Density-matrix bounds for thiirene (C₂H₂S) as its C–H bonds stretch, (6e, 6o)

The model geometry is planar C2v, with these bond lengths in Å: C1–C2 1.28; each C–S 1.84; C1–H1, C2–H2 1.08. Angle: H1–C1–C2 152°. From there C1–H1 and C2–H2 are set to r = 0.9, 1.08, 1.3, 1.6, 1.8, 2.2 and 2.7 Å, the pieces moving rigidly. At each point H is the Coulomb Hamiltonian of 6 electrons in the 6 natural orbitals of a ¹A₁ CASSCF/cc-pVDZ solution, with 12 inner orbitals (7 a₁, 2 b₁, 3 b₂) kept full. This finite model is defined by its integrals in double precision, and its lower bounds say nothing about the continuum.

Orbitals at 1.08 Å (C2v labels; main atomic weights):
1 (a₁): σ(C–H); H 1s 42%, C 2p 35%
2 (b₂): σ(C–H); H 1s 40%, C 2p 34%
3 (b₁): π(C1–C2); C 2p 97%
4 (a₂): π*(C1–C2); C 2p 100%
5 (a₁): σ*(C–H); H 1s 55%, C 2s 24%
6 (b₂): σ*(C–H); H 1s 56%, C 2s 20%

E(r) is H's lowest singlet eigenvalue, in millihartree (mEh) from −474.322 hartree. The correlation energy will mean its depth below the restricted Hartree–Fock solution of H that is reached from Φ, the closed-shell determinant of these orbitals with most weight in that state. How do the lower bounds hold up along this path, and do MP2 or coupled cluster fall below them?

Energy bounds are rounded outwards (lower ones down, upper ones up), and MP2, CCSD and CCSD(T) energies towards E. The bounds' gaps, and the percentages that follow, come from the printed numbers.

⟨H⟩ is linear in the one- and two-electron density matrices (the moments), so its minimum under conditions that every state obeys is a lower bound, here certified in interval arithmetic. The minimizing moments are called the optimum. With annihilators a, occupations n = a†a and their total N, ⟨B†B⟩ ≥ 0 for any linear combination B of monomials aa (D), a†a† (Q) or a†a (G). For aaa (T1) or a†aa (T2), the three-electron terms cancel in ⟨B†B + BB†⟩ ≥ 0. The moments are spin-invariant, and obey the sum rules ⟨X(N − 6)⟩ = ⟨XS_z⟩ = 0 for X = 1 or a†a.

Full CI gives the trial state Ψ (¹A₁), which is numerically exact, so the gaps below are the lower bounds' own slack.
r | natural occupations | weight of Φ | correlation energy | E ≤
0.9 Å | 1.99 1.99 1.91 0.09 0.01 0.01 | 0.95 | 56.9 | 6.538
1.08 Å | 1.98 1.98 1.91 0.09 0.02 0.02 | 0.94 | 65.7 | −65.665
1.3 Å | 1.96 1.96 1.91 0.09 0.04 0.03 | 0.92 | 79.8 | −27.044
1.6 Å | 1.92 1.92 1.91 0.09 0.08 0.08 | 0.88 | 106 | 77.269
1.8 Å | 1.90 1.87 1.86 0.14 0.13 0.10 | 0.83 | 129 | 141.604
2.2 Å | 1.89 1.70 1.66 0.34 0.30 0.11 | 0.66 | 190 | 229.658
2.7 Å | 1.87 1.45 1.34 0.66 0.55 0.12 | 0.45 | 283 | 274.140

Lower bounds, with each gap as a share of the correlation energy:
r | DQ | DQG | DQG+T1 | DQG+T1+T2
0.9 Å | −40.3 (82%) | 2.59 (6.9%) | 6.319 (0.38%) | 6.521 (0.030%)
1.08 Å | −149.9 (128%) | −70.40 (7.2%) | −66.030 (0.56%) | −65.704 (0.059%)
1.3 Å | −352 (407%) | −32.89 (7.3%) | −27.734 (0.86%) | −27.144 (0.13%)
1.6 Å | −504 (548%) | 69.94 (6.9%) | 75.763 (1.4%) | 77.022 (0.23%)
1.8 Å | −516 (510%) | 133.30 (6.4%) | 139.29 (1.8%) | 141.260 (0.27%)
2.2 Å | −461 (364%) | 218.67 (5.8%) | 225.94 (2.0%) | 229.163 (0.26%)
2.7 Å | −380 (231%) | 260.78 (4.7%) | 269.62 (1.6%) | 273.409 (0.26%)
mean seconds | 0.03 | 0.04 | 0.07 | 0.2

Next is the DQG optimum, uncertified. An eigenvalue is the least value of a condition's mean square over B with coefficients of norm 1 (– if above −10⁻⁵). At 2.7 Å another singlet is so close that the optimum may resemble a mixture of states.
r | DQG gap | largest difference from Ψ's occupations | T1 eigenvalue | T2 eigenvalue | gap closed by T1
0.9 Å | 3.948 | 0.0047 | −0.0020 | −0.0034 | 94%
1.08 Å | 4.735 | 0.0051 | −0.0033 | −0.0055 | 92%
1.3 Å | 5.846 | 0.0063 | −0.0054 | −0.0094 | 88%
1.6 Å | 7.329 | 0.0099 | −0.0097 | −0.017 | 79%
1.8 Å | 8.304 | 0.015 | −0.015 | −0.024 | 72%
2.2 Å | 10.988 | 0.040 | −0.028 | −0.039 | 66%
2.7 Å | 13.36 | 0.081 | −0.035 | −0.048 | 66%

At 1.08 Å, Ψ has the leading weights |222000⟩ 0.940, |220200⟩ 0.040, |112011⟩ 0.0073 (digits are occupations of that point's natural orbitals, in order). The DQG optimum violates T1, for example on orbitals 2 [σ(C–H)], 3 [π(C1–C2)] and 4 [π*(C1–C2)]. Take B₁ = a₄↑a₂↓a₂↑ and B₂ = a₄↑a₃↓a₃↑ (braces are anticommutators).
rounded mean of | Ψ | DQG
{B₁†, B₁} = n₂↑n₂↓n₄↑ + (1−n₂↑)(1−n₂↓)(1−n₄↑) = 1 − n₂↑ − n₂↓ − n₄↑ + n₂↑n₂↓ + n₂↑n₄↑ + n₂↓n₄↑ | 0.0447 | 0.0448
{B₂†, B₂} = n₃↑n₃↓n₄↑ + (1−n₃↑)(1−n₃↓)(1−n₄↑) | 0.0006 | −0.0004
{B₁†, B₂} = [n₄↑ + (1−n₄↑)]a†₂↑a†₂↓a₃↓a₃↑ = a†₂↑a†₂↓a₃↓a₃↑ | 0.0045 | 0.0071
The last column's −0.0004 for B₂ is already impossible, and the cross term makes it worse. For B = B₁ − 4B₂, ⟨B†B + BB†⟩ = 0.0448 − 16×0.0004 − 8×0.0071 = −0.0184, against 0.0183 in Ψ. Alone, this 2×2 block gives E ≥ −70.17, closing 4.9% of the gap.

That optimum also violates T2, for example on orbitals 2 [σ(C–H)], 3 [π(C1–C2)], 4 [π*(C1–C2)] and 5 [σ*(C–H)]. Take B₁ = a†₅↓a₄↑a₂↑ and B₂ = a†₄↓a₄↑a₃↑.
rounded mean of | Ψ | DQG
{B₁†, B₁} = n₂↑n₄↑(1−n₅↓) + (1−n₂↑)(1−n₄↑)n₅↓ = n₅↓ + n₂↑n₄↑ − n₂↑n₅↓ − n₄↑n₅↓ | 0.0448 | 0.0448
{B₂†, B₂} = n₃↑n₄↑(1−n₄↓) + (1−n₃↑)(1−n₄↑)n₄↓ | 0.0022 | 0.0007
{B₁†, B₂} = −[n₄↑ + (1−n₄↑)]a†₂↑a†₄↓a₅↓a₃↑ = −a†₂↑a†₄↓a₅↓a₃↑ | 0.0069 | 0.0097
In the last column the cross term's size exceeds the Cauchy–Schwarz limit √(0.0448×0.0007) = 0.0056. For B = B₁ − 4B₂, ⟨B†B + BB†⟩ = 0.0448 + 16×0.0007 − 8×0.0097 = −0.0216, against 0.0248 in Ψ. Alone, this 2×2 block gives E ≥ −70.31, closing 1.9% of the gap.

At 2.7 Å, where the DQG gap is largest in mEh, Ψ has the leading weights |222000⟩ 0.447, |211110⟩ 0.194, |220200⟩ 0.083. The DQG optimum violates T1, for example on orbitals 1 [π(C1–C2)] and 6 [π*(C1–C2)]. For B = a₆↑a₁↓a₁↑, {B†, B} = n₁↑n₁↓n₆↑ + (1−n₁↑)(1−n₁↓)(1−n₆↑) = 1 − n₁↑ − n₁↓ − n₆↑ + n₁↑n₁↓ + n₁↑n₆↑ + n₁↓n₆↑ has the mean 0.001 in Ψ, but −0.019 in that optimum. Alone, this inequality gives E ≥ 261.40, closing 4.6% of the gap.

That optimum also violates T2, for example on orbitals 1 [π(C1–C2)], 2, 3 [σ(C–H)] and 4, 5 [σ*(C–H)]. Take B₁ = a†₁↓a₅↑a₃↑ and B₂ = a†₁↓a₄↑a₂↑.
rounded mean of | Ψ | DQG
{B₁†, B₁} = (1−n₁↓)n₃↑n₅↑ + n₁↓(1−n₃↑)(1−n₅↑) = n₁↓ − n₁↓n₃↑ − n₁↓n₅↑ + n₃↑n₅↑ | 0.137 | 0.115
{B₂†, B₂} = (1−n₁↓)n₂↑n₄↑ + n₁↓(1−n₂↑)(1−n₄↑) | 0.083 | 0.015
{B₁†, B₂} = [(1−n₁↓) + n₁↓]a†₃↑a†₅↑a₄↑a₂↑ = a†₃↑a†₅↑a₄↑a₂↑ | 0.105 | 0.065
In the last column the cross term's size exceeds the Cauchy–Schwarz limit √(0.115×0.015) = 0.042. For B = B₁ − 2B₂, ⟨B†B + BB†⟩ = 0.115 + 4×0.015 − 4×0.065 = −0.085, against 0.049 in Ψ. Alone, this 2×2 block gives E ≥ 260.82, closing 0.3% of the gap.

MP2, CCSD (iterated from the CISD amplitudes) and CCSD(T) are floating-point values for the same H, on the restricted Hartree–Fock solution that Φ relaxes to. A value below a lower bound is marked with the first rung that shows it. A ? means that the printed bounds do not decide. Unmarked values lie above E.
r | HOMO–LUMO gap (hartree) | MP2 | CCSD | CCSD(T)
0.9 Å | 0.64 | 27.9 | 6.587 | 6.556
1.08 Å | 0.65 | −40.9 | −65.602 | −65.643
1.3 Å | 0.65 | 4.1 | −26.957 | −27.013
1.6 Å | 0.61 | 121.8 | 77.369 | 77.288
1.8 Å | 0.51 | 198.7 | 141.685 | 141.578 ?
2.2 Å | 0.39 | 320.9 | 229.732 | 229.30 ?
2.7 Å | 0.25 | 409.4 | 265.2 < DQG+T1 | 262.2 < DQG+T1
CCSD is below this H's exact energy at 2.7 Å, by at least 273.409 − 265.2 = 8.209 mEh (2.9% of the correlation energy). CCSD(T) is below this H's exact energy at 2.7 Å, by at least 273.409 − 262.2 = 11.209 mEh (4.0% of the correlation energy).

One point's lower bound and another's upper bound enclose E(2.7 Å) − E(1.08 Å), which the trial energies put at 339.805.
conditions | at least | at most | width over that
DQG | 260.78 − (−65.665) = 326.445 | 274.140 − (−70.40) = 344.54 | 5.3%
DQG+T1 | 269.62 − (−65.665) = 335.285 | 274.140 − (−66.030) = 340.17 | 1.4%
DQG+T1+T2 | 273.409 − (−65.665) = 339.074 | 274.140 − (−65.704) = 339.844 | 0.23%
DQG proves that 1.08 Å is the lowest of these points in this orbital space, whereas DQ cannot rule out 1.3 Å, 1.6 Å, 1.8 Å, 2.2 Å or 2.7 Å.